Raising a 2-RDM bound without knowing the answer: 8 electrons in 8 orbitals of the molecule C=C=C(Cl)C=C with its C5–C6 bond stretched to 3.30 Å

The molecule C₅H₅Cl (SMILES C=C=C(Cl)C=C, with its heavy atoms numbered from the left), with its C5–C6 bond stretched from 1.33 to 3.30 Å. Its heavy atoms lie in the xy plane. Bond lengths in Å: C6–H10, C6–H11 1.08. We keep 8 electrons in 8 atom-centred combinations of RHF/6-31G orbitals, and freeze the other 44. They are 1 = sp(C5), 2 = sp(C6→H11), 3 = s(H11), 4 = sp(C6→H10), 5 = s(H10), 6 = pz(C6), 7 = pz(C5), 8 = p(C6).

H = Σ h_pq E_pq + ½ Σ (pq|rs)(E_pq E_rs − δ_qr E_ps), where E_pq = a_p†a_q + b_p†b_q, and a and b annihilate up and down electrons. Our bounds are for this finite model, defined by these rounded integrals, with h_pq = h_qp, (pq|rs) = (qp|rs) = (rs|pq) and all others zero. Repulsion integrals under 6 were replaced by their mean field. All energies are in millihartree.
h11 = −2081, h22 = −3360, h33 = −2477, h44 = −3359, h55 = −2473, h66 = −3023, h77 = −1689, h88 = −3171, h13 = −8, h15 = −9, h18 = 5, h23 = −408, h24 = −103, h25 = −81, h28 = 5, h34 = −82, h35 = −45, h38 = 50, h45 = −407, h48 = 6, h58 = 49, h67 = −8
(11|11) = 639, (11|22) = 182, (11|33) = 146, (11|44) = 182, (11|55) = 146, (11|66) = 181, (11|77) = 520, (11|88) = 210, (22|22) = 808, (22|33) = 493, (22|44) = 584, (22|55) = 349, (22|66) = 571, (22|77) = 152, (22|88) = 606, (33|33) = 818, (33|44) = 349, (33|55) = 254, (33|66) = 364, (33|77) = 127, (33|88) = 365, (44|44) = 808, (44|55) = 493, (44|66) = 571, (44|77) = 152, (44|88) = 606, (55|55) = 818, (55|66) = 364, (55|77) = 127, (55|88) = 365, (66|66) = 545, (66|77) = 152, (66|88) = 521, (77|77) = 575, (77|88) = 170, (88|88) = 639
(17|17) = 63, (23|23) = 11, (24|24) = 31, (25|25) = 9, (26|26) = 74, (28|28) = 75, (34|34) = 9, (38|38) = 8, (45|45) = 11, (46|46) = 75, (48|48) = 75, (58|58) = 8, (68|68) = 33
(11|24) = −7, (11|28) = 15, (11|38) = 8, (11|48) = 15, (11|58) = 8, (22|18) = −13, (22|24) = −6, (22|25) = 39, (22|35) = −6, (22|45) = −18, (22|48) = −48, (22|58) = 22, (33|23) = 11, (33|24) = 7, (33|25) = 19, (33|28) = −26, (33|34) = −37, (33|35) = −10, (33|38) = −34, (33|48) = −39, (33|58) = 6, (44|18) = −13, (44|23) = −18, (44|24) = −6, (44|28) = −48, (44|34) = 39, (44|35) = −6, (44|38) = 22, (55|24) = 7, (55|25) = −38, (55|28) = −39, (55|34) = 19, (55|35) = −10, (55|38) = 6, (55|45) = 11, (55|48) = −26, (55|58) = −34, (66|18) = −9, (66|24) = 10, (66|25) = 15, (66|28) = −6, (66|34) = 15, (66|38) = 7, (66|48) = −6, (66|58) = 7, (77|28) = 11, (77|48) = 11, (88|18) = −11, (88|23) = −9, (88|25) = 23, (88|28) = 14, (88|34) = 23, (88|38) = 16, (88|45) = −9, (88|48) = 14, (88|58) = 16
(24|28) = −28, (24|48) = −28, (25|28) = 13, (26|36) = 6, (26|46) = 43, (26|68) = 12, (28|48) = 30, (28|58) = 12, (34|48) = 13, (38|48) = 12, (46|56) = 6, (46|68) = 12

We want a good lower bound on the energy E of the lowest singlet, and will compare with a trial state only at the end. The variational 2-RDM (two-electron reduced density matrix) lower bound, or bootstrap, is a semidefinite program. Its unknowns are the one- and two-body moments (expectation values), and it minimizes ⟨H⟩ under conditions that the true state meets. The moments that it finds, the minimizer, need not be those of any state. They can be taken real, and averaged over spin rotations and the changes of orbitals' signs that leave H unchanged. We start with the sum rules ⟨N⟩ = 8, ⟨E_pq N⟩ = 8⟨E_pq⟩ and ⟨S²⟩ = 0, and with ⟨O†O⟩ ≥ 0 for every O that removes two electrons (the P condition), adds two (Q) or moves one (G). At each step we try further conditions, going on to larger ones, up to a limit, if none gains much. We shortlist them by their results, and from that list keep the cheapest that gains at least three quarters as much as the best.

For orbital 1, say, α1 = a1†a1, β1 = b1†b1, α1′ = 1 − α1, n1 = E11, q1 = n1 − 1, S1 is its spin, and s1 projects on single occupation. Numbers are computed in floating point unless they are called proved. Proved bounds are rounded outwards. Unproved energies and gains can be off by 1 in their last digit, as we round them so that they add up. Working uses the printed numbers, an expectation value given without working uses the unrounded moments, and a 0 may be a small number rounded.

Step 1. P, Q and G give −14150.602. We show a few of the moments, rounded, in units of 10⁻⁴.
moment | meaning | minimizer
q1 | excess electrons in sp(C5) | 2423
q7 | excess electrons in pz(C5) | −2417
q4 | excess electrons in sp(C6→H10) | 1498
q4q5 | excess electrons in sp(C6→H10) times excess electrons in s(H10) | −3785
q2q3 | excess electrons in sp(C6→H11) times excess electrons in s(H11) | −3778
q1q7 | excess electrons in sp(C5) times excess electrons in pz(C5) | −2462
S4·S5 | spin correlation of sp(C6→H10) and s(H10) | −4249
S2·S3 | spin correlation of sp(C6→H11) and s(H11) | −4248
S6·S7 | spin correlation of pz(C6) and pz(C5) | −3953
E32 | an electron from sp(C6→H11) to s(H11) | 9303
E54 | an electron from sp(C6→H10) to s(H10) | 9302
E32² | a pair from sp(C6→H11) to s(H11) | 3593

Erdahl's T1 condition is ⟨O†O + OO†⟩ ≥ 0 for any sum O of products of three annihilators. The three-body terms cancel. T2 is like T1, but for products of a creator followed by two annihilators. The negative eigenvalues of the whole T1 matrix, over spin orbitals, add up to −10326 in those units, with most weight on products of the orbitals 167 (5%), 178 (4%), 688 (4%) and 168 (3%). Those of T2 add up to −42943, led by 8†17 (2%), 6†17 (2%), 1†18 (2%) and 1†68 (1%).

To find the numbered tests, we scan thousands of simple inequalities at the minimizer, and pick a few that it breaks, favouring short ones with a large estimated gain.

(1) X = −q6 − q7, or 2 less the electrons in pz(C6) and pz(C5), takes integer values, so X² ≥ X.
⟨X⟩ = ⟨−q6 − q7⟩ = −(−1476) − (−2417) = 3893
⟨X²⟩ = ⟨2 − s6 − s7 + 2 q6q7⟩ = 20000 − 7902 − 7453 + 2(−711) = 3223
⟨½X(X − 1)⟩ = ½(3223) − ½(3893) = −335, which is impossible.

(2) This tests the amplitude for moving an electron from sp(C5) to p(C6) with the T1 operators u = a1a7b7 and v = a7b7a8, writing (u,v) for ⟨u†v + vu†⟩.
(u,u) = ⟨α1α7β7 + α1′α7′β7′⟩ = ⟨½ − ½ s7 + ½ q1q7⟩ = 5000 − ½(7453) + ½(−2462) = 42.5
(v,v) = ⟨α7β7α8 + α7′β7′α8′⟩ = ⟨½ − ½ s7 + ½ q7q8⟩ = 5000 − ½(7453) + ½(841) = 1694
(u,v) = ⟨−a8†a1 + a8†a1α7 + a8†a1β7⟩ = ⟨½ E81q7⟩ = ½(−810) = −405
For O = 6u + v, (O,O) = 36(42.5) + 1694 + 12(−405) = −1636, which is impossible.

(3) An odd number of electrons in sp(C5), pz(C6) and pz(C5) leaves a net spin. With Y = q1 + q6 + q7 and T = S1 + S6 + S7, Y + 2Tz is odd, so its square is at least 1, and averaging over rotations gives 3Y² + 4T² ≥ 3.
⟨Y²⟩ = ⟨3 − s1 − s6 − s7 + 2 q1q6 + 2 q1q7 + 2 q6q7⟩ = 30000 − 7407 − 7902 − 7453 + 2(658) + 2(−2462) + 2(−711) = 2208
⟨T²⟩ = ⟨¾ s1 + ¾ s6 + ¾ s7 + 2 S1·S6 + 2 S1·S7 + 2 S6·S7⟩ = ¾(7407) + ¾(7902) + ¾(7453) + 2(−3565) + 2(1827) + 2(−3953) = 5689.5
⟨3Y² + 4T² − 3⟩ = 3(2208) + 4(5689.5) − 30000 = −618, which is impossible.

T2′ extends T2 by letting each of its two squares add its own single annihilators, on any of the same orbitals, to O. Braces limit O to some orbitals. Three sets in braces give the orbitals for each of O's three factors. Doublet or quartet limits O to that spin. We can ask that a few orbitals have a positive reduced density matrix, with only the electron numbers and spins that the other orbitals can complete. Its higher moments are new unknowns, shared with any other condition on those orbitals. Occupation probabilities are only the diagonal of a density matrix: each pattern of up and down electrons on the orbitals gets a nonnegative probability.
A condition's cost is its number of Lagrange multipliers: one for an equation or inequality, and r(r + 1)/2 for each spin block with r rows, which makes 6304 for P, Q and G. Its least eigenvalue is that of its matrix at the current minimizer, in the moments' units, with a row for each distinct product of operators. Its gain is the rise in the bound when we add it and solve again. A density matrix has a row for each allowed state. Higher moments are chosen to make the least eigenvalue as large as possible, even where kept conditions share them.
To search for good orbitals for a type of condition, we estimate the gains of many choices, solve with up to three of the most promising, and list the best. Other candidates may just take the orbitals of a numbered test. In all we solve with 15 conditions, and list 10.
condition | cost | least eigenvalue | gain
(1) alone | 1 | – | 0.042
density matrix of {6,7} | 15 | −42 | 0.042
T1 on {1,7,8} | 37 | −52 | 0.221
density matrix of {1,6,7} | 105 | −27 | 2.057
occupation probabilities of {2,4,5,8} | 136 | −0.08 | 0.003
quartet T2 on {2,3,4,5} | 300 | −64 | 2.890
T1 on {2,4}{3,5}{2,3,4,5,8} | 336 | −81 | 3.658
density matrices of {1,2,3}, {1,7,8}, {2,3,8} and {4,5,8} | 420 | −14 | 3.124
T1 on {2,3,4,5,8} | 875 | −112 | 6.294
T2′ on {2,3,4,5,8}†{4,5}{4,8} | 1155 | −84 | 4.281
We keep T1 on {2,3,4,5,8}, and the bound rises to −14144.308.

Step 2. The unit is now 10⁻³. From here on we mostly pick moments that have changed a lot, or that a test below depends on.
moment | meaning | last minimizer | minimizer
s6 | pz(C6) singly occupied | 790 | 754
q2q6 | excess electrons in sp(C6→H11) times excess electrons in pz(C6) | −34 | −45
q3q6 | excess electrons in s(H11) times excess electrons in pz(C6) | 12 | 0
S1·S6 | spin correlation of sp(C5) and pz(C6) | −357 | −338
E32 | an electron from sp(C6→H11) to s(H11) | 930 | 934

The negative eigenvalues of T1 add up to −900, led by 178 (9%), 456 (5%), 236 (5%) and 167 (5%). Those of T2 add up to −3546, led by 8†17 (4%), 6†17 (3%), 6†78 (3%) and 1†18 (2%).

(4) This tests the amplitude for moving an electron from sp(C6→H11) to p(C6) with the T1 operators u = a2a3a6, v = a3a6a8 and w = a2a6a8.
(u,u) = ⟨α2α3α6 + α2′α3′α6′⟩ = ⟨¼ + ¼ q2q3 + ¼ q2q6 + ¼ q3q6 + ⅓ S2·S3 + ⅓ S2·S6 + ⅓ S3·S6⟩ = 4
(v,v) = ⟨α3α6α8 + α3′α6′α8′⟩ = ⟨¼ + ¼ q3q6 + ¼ q3q8 + ¼ q6q8 + ⅓ S3·S6 + ⅓ S3·S8 + ⅓ S6·S8⟩ = 227
(w,w) = ⟨α2α6α8 + α2′α6′α8′⟩ = ⟨¼ + ¼ q2q6 + ¼ q2q8 + ¼ q6q8 + ⅓ S2·S6 + ⅓ S2·S8 + ⅓ S6·S8⟩ = 275
(u,v) = ⟨−a8†a2 + a8†a2α3 + a8†a2α6⟩ = ⟨−⅙ E82 + ⅙ E82q3 + ⅙ E82q6 − ⅙ E32E83 − ⅙ E62E86⟩ = 44
(u,w) = ⟨a8†a3 − a8†a3α2 − a8†a3α6⟩ = ⟨⅙ E83 − ⅙ E83q2 − ⅙ E83q6 + ⅙ E23E82 + ⅙ E63E86⟩ = 28
(v,w) = ⟨−a3†a2 + a3†a2α6 + a3†a2α8⟩ = ⟨−⅙ E32 + ⅙ E32q6 + ⅙ E32q8 − ⅙ E62E36 − ⅙ E82E38⟩ = −19
For O = 9u − 2v − w, (O,O) = 81(4) + 4(227) + 275 − 36(44) − 18(28) + 4(−19) = −657, which is impossible.

A triangle inequality says that the probabilities of an occupation pattern on three spin orbitals and of its opposite have a nonnegative sum.
We solve with 12 conditions, and list 9.
condition | cost | least eigenvalue | gain
(4) with any coefficients | 6 | −7.6 | 0.825
density matrices of {1,6,7}, {1,7,8}, {2,3,8} and {4,5,8} | 420 | −2.2 | 3.543
quartet T2 on {2,3,4,8}†{2,4,5,8}{3,4,5,8} | 820 | −7.3 | 3.658
T1 on {2,3,5,6,8} | 875 | −8.1 | 1.613
density matrix of {2,3,6,8} | 945 | −0.13 | 2.208
all triangle inequalities | 1120 | 2.7 | 0.000
T2′ on {2,3,4,5,8}†{4,5}{4,8} | 1155 | −5.7 | 1.493
T1 on {1,6}{2,4,8}{1,2,3,5,8} | 1456 | −36 | 3.784
T2′ on {1,2,3,4,8}†{4,8}{4,5,8} | 1498 | −5.4 | 1.238
We keep the density matrices of {1,6,7}, {1,7,8}, {2,3,8} and {4,5,8}, and the bound rises to −14140.765.

Step 3. The unit is now 10⁻⁴.
moment | meaning | last minimizer | minimizer
q1q6 | excess electrons in sp(C5) times excess electrons in pz(C6) | 600 | −929
q6q7 | excess electrons in pz(C6) times excess electrons in pz(C5) | −592 | 920
S5·S6 | spin correlation of s(H10) and pz(C6) | −424 | −496
E42 | an electron from sp(C6→H11) to sp(C6→H10) | 461 | 520
E64E86 | electrons from sp(C6→H10) to pz(C6) and from pz(C6) to p(C6) | −633 | −711

The negative eigenvalues of T1 add up to −5082, led by 178 (14%), 236 (7%), 456 (7%) and 688 (3%). Those of T2 add up to −21106, led by 6†17 (4%), 8†17 (3%), 6†78 (3%) and 8†16 (2%).

(5) This tests the amplitude for moving an electron from sp(C6→H10) to p(C6) with the T1 operators u = a4a5a6, v = a5a6a8 and w = a4a6a8.
(u,u) = ⟨α4α5α6 + α4′α5′α6′⟩ = ⟨¼ + ¼ q4q5 + ¼ q4q6 + ¼ q5q6 + ⅓ S4·S5 + ⅓ S4·S6 + ⅓ S5·S6⟩ = 44
(v,v) = ⟨α5α6α8 + α5′α6′α8′⟩ = ⟨¼ + ¼ q5q6 + ¼ q5q8 + ¼ q6q8 + ⅓ S5·S6 + ⅓ S5·S8 + ⅓ S6·S8⟩ = 2465
(w,w) = ⟨α4α6α8 + α4′α6′α8′⟩ = ⟨¼ + ¼ q4q6 + ¼ q4q8 + ¼ q6q8 + ⅓ S4·S6 + ⅓ S4·S8 + ⅓ S6·S8⟩ = 2983
(u,v) = ⟨−a8†a4 + a8†a4α5 + a8†a4α6⟩ = ⟨−⅙ E84 + ⅙ E84q5 + ⅙ E84q6 − ⅙ E54E85 − ⅙ E64E86⟩ = 447
(u,w) = ⟨a8†a5 − a8†a5α4 − a8†a5α6⟩ = ⟨⅙ E85 − ⅙ E85q4 − ⅙ E85q6 + ⅙ E45E84 + ⅙ E65E86⟩ = 267
(v,w) = ⟨−a5†a4 + a5†a4α6 + a5†a4α8⟩ = ⟨−⅙ E54 + ⅙ E54q6 + ⅙ E54q8 − ⅙ E64E56 − ⅙ E84E58⟩ = −189
For O = 10u − 2v − w, (O,O) = 100(44) + 4(2465) + 2983 − 40(447) − 20(267) + 4(−189) = −6733, which is impossible.

We solve with 10 conditions, and list 7.
condition | cost | least eigenvalue | gain
(5) alone | 1 | – | 0.710
(5) with any coefficients | 6 | −65 | 0.740
occupation probabilities of {2,3,4,5} | 136 | 0.87 | 0.000
T1 on {4,5,6,8} | 220 | −65 | 1.293
all triangle inequalities | 1120 | 22 | 0.000
quartet T2 on {2,4,5,6}†{2,3,4,5,6}{3,4,5,6,8} | 1830 | −71 | 3.062
density matrices of {2,3,4,5} and {2,3,4,8} | 1890 | −1.2 | 5.705
We keep the density matrices of {2,3,4,5} and {2,3,4,8}, and the bound rises to −14135.060.

Step 4. The unit is now 10⁻³.
moment | meaning | last minimizer | minimizer
q7 | excess electrons in pz(C5) | −188 | −118
s6 | pz(C6) singly occupied | 810 | 899
s7 | pz(C5) singly occupied | 801 | 874
E32 | an electron from sp(C6→H11) to s(H11) | 934 | 939
E54 | an electron from sp(C6→H10) to s(H10) | 934 | 940

The negative eigenvalues of T1 add up to −474, led by 178 (12%), 236 (6%), 166 (6%) and 456 (6%). Those of T2 add up to −1911, led by 6†17 (4%), 6†78 (4%), 8†17 (4%) and 8†16 (3%).

We solve with 15 conditions, and list 10.
condition | cost | least eigenvalue | gain
density matrices of {1,2,3}, {1,4,5}, {2,3,7} and {4,5,7} | 420 | −0.35 | 0.095
T1 on {6,7}{2,4,8}{3,4,5,8} | 991 | −7.4 | 1.446
all triangle inequalities | 1120 | 1.7 | 0.000
quartet T2 on {2,4,5,6}†{2,3,4,5,6}{3,4,5,6,8} | 1830 | −3.1 | 0.712
T1 on {2,3,4,5,6,8} | 2695 | −5.9 | 1.690
T2′ on {1,4,5,8} | 2928 | −6.3 | 0.317
T2′ on {4,5,6,8}†{4,6,7}{1,5,7,8} | 6450 | −21 | 0.507
T1 on {1,2,3,4,5,7,8} | 6958 | −11 | 2.195
all of T1 | 15792 | −28 | 4.122
T2′ on {4,5,6,8}†{1,5,6,7}{1,2,4,6,7,8} | 17163 | −22 | 1.246
We keep all of T1, and the bound rises to −14130.938.

Step 5. The unit is now 10⁻⁴.
moment | meaning | last minimizer | minimizer
q1 | excess electrons in sp(C5) | 1207 | 784
q7 | excess electrons in pz(C5) | −1181 | −764
s7 | pz(C5) singly occupied | 8738 | 9178
E32 | an electron from sp(C6→H11) to s(H11) | 9390 | 9415
E54 | an electron from sp(C6→H10) to s(H10) | 9399 | 9418

The whole T1 matrix has hardly any negative part. The negative eigenvalues of T2 add up to −1056, led by 1†23 (4%), 1†16 (3%), 8†45 (2%) and 2†26 (2%).

condition | cost | least eigenvalue | gain
density matrices of {1,2,3}, {1,2,4}, {1,2,5} and {1,2,6} | 420 | −0.26 | 0.003
T1 on {1,2,3,4,5,7,8} | 6958 | 0.02 | 0.000
T2′ on {1,2,3,4,6,7,8}†{2,3,4,5,6}{2,3,4,5,6} | 20821 | −32 | 1.355
T2′ on {2,3,5,6,8}†{3,4,6,8}{1,2,3,4,5,6} | 26040 | −43 | 2.583
The last addition has cut the gain of T1 on {1,2,3,4,5,7,8} from 2.195 to 0.000. We keep T2′ on {2,3,5,6,8}†{3,4,6,8}{1,2,3,4,5,6}, and the bound rises to −14128.355.

Step 6.
moment | meaning | last minimizer | minimizer
q1 | excess electrons in sp(C5) | 784 | 576
q6 | excess electrons in pz(C6) | −442 | −251
s7 | pz(C5) singly occupied | 9178 | 9391
E32 | an electron from sp(C6→H11) to s(H11) | 9415 | 9448
E54 | an electron from sp(C6→H10) to s(H10) | 9418 | 9436

The negative eigenvalues of T2 add up to −580, led by 1†23 (4%), 8†17 (3%), 8†45 (3%) and 8†23 (2%).

condition | cost | least eigenvalue | gain
T2′ on {1,2,3,4,6,7,8}†{2,3,4,5,6}{2,3,4,5,6} | 20821 | −2.2 | 0.018
quartet T2 | 25200 | −6.9 | 0.028
T2′ on {1,2,3,4,6,8}†{1,2,3,4,5,8}{1,2,3,4,5,6,8} | 53754 | −39 | 1.035
We keep T2′ on {1,2,3,4,6,8}†{1,2,3,4,5,8}{1,2,3,4,5,6,8}, and the bound rises to −14127.320.

We stop here, as the conditions' gains have become small next to their total so far.

How much is still missing? The bound has risen by 23.282, while the sum of T2's negative eigenvalues, in units of 10⁻⁴, has gone from −42943 to −226. But that sum can't see what T2 itself misses, so a small one doesn't mean a small gap. To know, we need an upper bound.
A configuration lists the number of electrons in each orbital. The upper bound comes from a trial state, here the lowest singlet eigenvector, at −14125.909. Its main configurations, with their weights rounded down, are 11111111 30.3%, 11120111 14.4%, 12011111 14.3%, 10211111 7.4%, 11102111 7.3%, 12020111 6.1%. So the gap was 24.693 and is now 1.411, with 94% of it closed.

These six additions cost 98771. Leaving out each addition in turn would lose 0.000, 0.880, 0.056, 0.540, 0.227 and 1.035. So T1 on {2,3,4,5,8} could now be dropped. For comparison, P, Q and G would leave 8.960 with all of T1 at a cost of 15792, or 0.964 with all of T2′ at a cost of 164856.

For the conditions that we kept, the Lagrange multipliers write H as a constant plus terms with nonnegative expectation values (a sum-of-squares certificate, too long to print). Rounding them and the trial state, checking in exact arithmetic and rounding the result outwards proves −14127.321 ≤ E ≤ −14125.908.
Evaluating the certificate in the trial state shows where the remaining gap is, rounded so as to add up: 0.010 in P, 0.078 in Q, 0.195 in G, 0.168 in the density matrices of {1,6,7}, {1,7,8}, {2,3,8} and {4,5,8}, 0.044 in the density matrices of {2,3,4,5} and {2,3,4,8}, 0.390 in all of T1, 0.127 in T2′ on {2,3,5,6,8}†{3,4,6,8}{1,2,3,4,5,6} and 0.399 in T2′ on {1,2,3,4,6,8}†{1,2,3,4,5,8}{1,2,3,4,5,6,8}. The other condition has under 0.001.